LiHe₄¹⁰⁺ as an even chain of five: a lower bound from the local energy of a combination of Slater functions

An electron moves around these fixed nuclei, with positions (x, y, z) in bohr:
  1: charge 3 at (0, 0, −0.542)
  2: charge 2 at (0, 0, −0.142)
  3: charge 2 at (0, 0, 0.258)
  4: charge 2 at (0, 0, 0.658)
  5: charge 2 at (0, 0, 1.058)
E is the ground-state energy. In atomic units, without the constant repulsion between the nuclei, H = −∇²/2 + V, where V is the sum over the nuclei of −(charge)/(distance from the nucleus). Write Δ for ∇².
A variational calculation with many Gaussians gives E ≈ −17.07 (computed). The task is to prove a lower bound without a basis set.

Terms that are alike share a coefficient, and are written as sums:
  Σ is over all the nuclei
  Σ_B is over nucleus 2
  Σ_C is over nucleus 3
  Σ_D is over nucleus 4
  Σ_L is over the pair (2, 3), 0.40 apart
  Σ_N is over the pair (4, 5), 0.40 apart
Inside a sum, a is the electron's distance from the first nucleus and b from the second. So |∇a| = 1 and Δa = 2/a, and c = ∇a·∇b is the cosine of the angle between the directions to the two nuclei. Also r² = x² + y² + z².

For a positive function P, which may have cusps but no kink across a surface, the local energy of φ = P is
  W = Hφ/φ = V − ΔP/(2P).
For any state ψ, integration by parts gives ⟨ψ|H − W|ψ⟩ = ∫|∇ψ − ψ∇φ/φ|²/2 ≥ 0, so E ≥ inf W (Barta's inequality). If P is a linear combination of fixed functions, W ≥ a given bound is one linear constraint on the coefficients for each point, so the best bound comes from linear programs, and needs no integrals. Only a few constraints are active. Adding a multiple of f to P changes W at the rate ((V − W)f − Δf/2)/P. The sum of these rates, weighted by the active constraints' Lagrange multipliers, is the rate at which the best bound starts to change, so it gives the coefficient's sign. The exception is an f that outgrows P far away, as a negative coefficient would then make P negative. Limits are for ε → 0⁺. Where W diverges, the constraint is that its leading coefficient is not negative, and the rates are those of that coefficient. The rates use the printed coefficients. Multipliers and optimized values are only computed. The multipliers add up to 1, apart from those where W diverges, and negligible ones are left out. “Proved” means that P > 0 and W ≥ the bound were verified for all configurations by interval arithmetic on boxes, with 1/r as a coordinate far away, and with each pole bounded through its coefficient. Proved bounds are rounded down, and the gaps and their percentages come from the bounds and E as printed.

Far away, W tends to −k²/2 if P falls off as exp(−kr), so the bound can only approach E if k ≤ √(−2E) ≈ 5.84. Start with equal orbitals on all the nuclei, P = Σ(exp(−5.2a)). At a nucleus, W has a pole with coefficient 5.2/P minus the charge. For one nucleus of each kind:
  nucleus 1: P ≈ 1.143, coefficient 1.549
  nucleus 2: P ≈ 1.267, coefficient 2.104
  nucleus 3: P ≈ 1.281, coefficient 2.059
  nucleus 4: P ≈ 1.267, coefficient 2.104
  nucleus 5: P ≈ 1.143, coefficient 2.549
No pole is negative, and E ≥ −20.8 is proved, which leaves a gap of 3.7 to the computed E. W is lowest at (0.28, 0, 0.06), 0.34 from nucleus 3, which is constraint (1).

Each new term comes from a scan of simple ones, with exponents and constants sized from the variational calculation. Every candidate in turn is added, with all the coefficients roughly optimized, and is set aside if that fails or makes them very large. One of the rest is picked by how close its bound comes to the computed E, with a penalty for a long formula. The other candidates shown are sampled afterwards, favouring those that gain, but leaving out any that beat it or nearly tie. Pairs of the candidates shown are tried too, though some may be skipped. A pair is kept only if it looks clearly better than those tried that include the term picked and have no tiny coefficient. These tries are reported only when they are adopted.

Round 1. About 160 candidates are tried for a term βf, including these:
  f = Σ_B(a exp(−5.2a)), Δf = Σ_B((2/a − 20.8 + 27.04a) exp(−5.2a)). It outgrows P far away, so β ≥ 0.
  f = Σ_D(exp(−5.2a)/(1 + a)), Δf = Σ_D((−10.4/(a(1 + a)) + 27.04/(1 + a) − 2/(a(1 + a)²) + 10.4/(1 + a)² + 2/(1 + a)³) exp(−5.2a)).
  f = Σ_L(exp(−5.2a)/(1 + b)), Δf = Σ_L((−10.4/(a(1 + b)) + 27.04/(1 + b) − 2/(b(1 + b)²) + 10.4c/(1 + b)² + 2/(1 + b)³) exp(−5.2a)).
  f = Σ_D(a² exp(−10a)), Δf = Σ_D((6 − 60a + 100a²) exp(−10a)).
With all the coefficients optimized again:
  f | rate at (1) | best β | bound
  Σ_B(a exp(−5.2a)) | 1.1 | 1.6 | −20.3
  Σ_D(exp(−5.2a)/(1 + a)) | −0.41 | −0.59 | −20.5
  Σ_L(exp(−5.2a)/(1 + b)) | 0.48 | 0.23 | −20.7
  Σ_D(a² exp(−10a)) | −0.017 | −4.0 | −20.7
Keep Σ_B(a exp(−5.2a)), so that P = Σ(exp(−5.2a)) + β Σ_B(a exp(−5.2a)).
With β = 2, E ≥ −20.4 is proved, which leaves a gap of 3.3.
At the optimum, the active constraints are:
  (1) (0.24, 0, 0.44), 0.30 from nucleus 3: multiplier 0.66
  (2) (0, 0, −0.36), 0.18 from nucleus 1: multiplier 0.34

Round 2. About 160 candidates are tried for a term γf, including these:
  f = Σ_N((b² − a²) exp(−10b)), Δf = Σ_N((20a²/b − 60b − 100a² + 40ac + 100b²) exp(−10b)).
  f = z² exp(−5.2√(0.5 + r²))/(0.5 + r²), Δf = (2/(0.5 + r²) − 36.4z²/((0.5 + r²)√(0.5 + r²)) − 14z²/(0.5 + r²)² + 27.04r²z²/(0.5 + r²)² + 26r²z²/((0.5 + r²)²√(0.5 + r²)) + 8r²z²/(0.5 + r²)³) exp(−5.2√(0.5 + r²)).
  f = Σ_C(exp(−5.2a)/(0.3 + a)), Δf = Σ_C((−10.4/(a(0.3 + a)) + 27.04/(0.3 + a) − 2/(a(0.3 + a)²) + 10.4/(0.3 + a)² + 2/(0.3 + a)³) exp(−5.2a)).
With all the coefficients optimized again:
  f | rates at (1), (2) | weighted sum | best γ | bound
  Σ_N((b² − a²) exp(−10b)) | −0.012, −0.000035 | −0.0079 | no gain (meaning under about 1% of what is left to gain)
  z² exp(−5.2√(0.5 + r²))/(0.5 + r²) | 0.067, 0.025 | 0.053 | 13 | −19.9
  Σ_C(exp(−5.2a)/(0.3 + a)) | −2.5, −1.1 | −2.0 | −0.11 | −20.1
Keep z² exp(−5.2√(0.5 + r²))/(0.5 + r²), so that P = Σ(exp(−5.2a)) + β Σ_B(a exp(−5.2a)) + γz² exp(−5.2√(0.5 + r²))/(0.5 + r²).
With γ = 13 and β = 2.5, E ≥ −20 is proved, which leaves a gap of 2.9.
At the optimum, the active constraints are:
  (1) (0, 0, −0.37), 0.17 from nucleus 1: multiplier 0.7
  (2) (0, 0, 0.06), 0.20 from nuclei 2 and 3: multiplier 0.3
  (3) (ε, 0, −0.142), on nucleus 2: the coefficient of 1/ε in W, multiplier 0.076

Round 3. So far k = 5.2. Try other values in P = Σ(exp(−ka)) + β Σ_B(a exp(−ka)) + γz² exp(−k√(0.5 + r²))/(0.5 + r²), optimizing the coefficients for each:
  k = 4.2: −21.04
  k = 4.6: −20.60
  k = 5: −20.19
  k = 5.2: −19.94
  k = 5.4: −19.81
  k = 5.8: −20.41
Keep k = 5.4, so that P = Σ(exp(−5.4a)) + β Σ_B(a exp(−5.4a)) + γz² exp(−5.4√(0.5 + r²))/(0.5 + r²).
With γ = 18 and β = 2.8, E ≥ −19.9 is proved, which leaves a gap of 2.8.

So far, P = Σ(exp(−5.4a)) + 2.8 Σ_B(a exp(−5.4a)) + 18z² exp(−5.4√(0.5 + r²))/(0.5 + r²)
gives E ≥ −19.9. The gap is 17% of the binding energy, −E.

The search went further. Those steps are left out, as each gained little or was not proved, but they did lead to a better bound. The best one proved is E ≥ −19.7, which leaves a gap of 2.6, and comes from
  P = Σ(exp(−5.4a)) + 2.8 Σ_B(a exp(−5.4a)) + 23z² exp(−5.4√(0.5 + r²))/(0.5 + r²) − 0.3 Σ_C(exp(−10a)).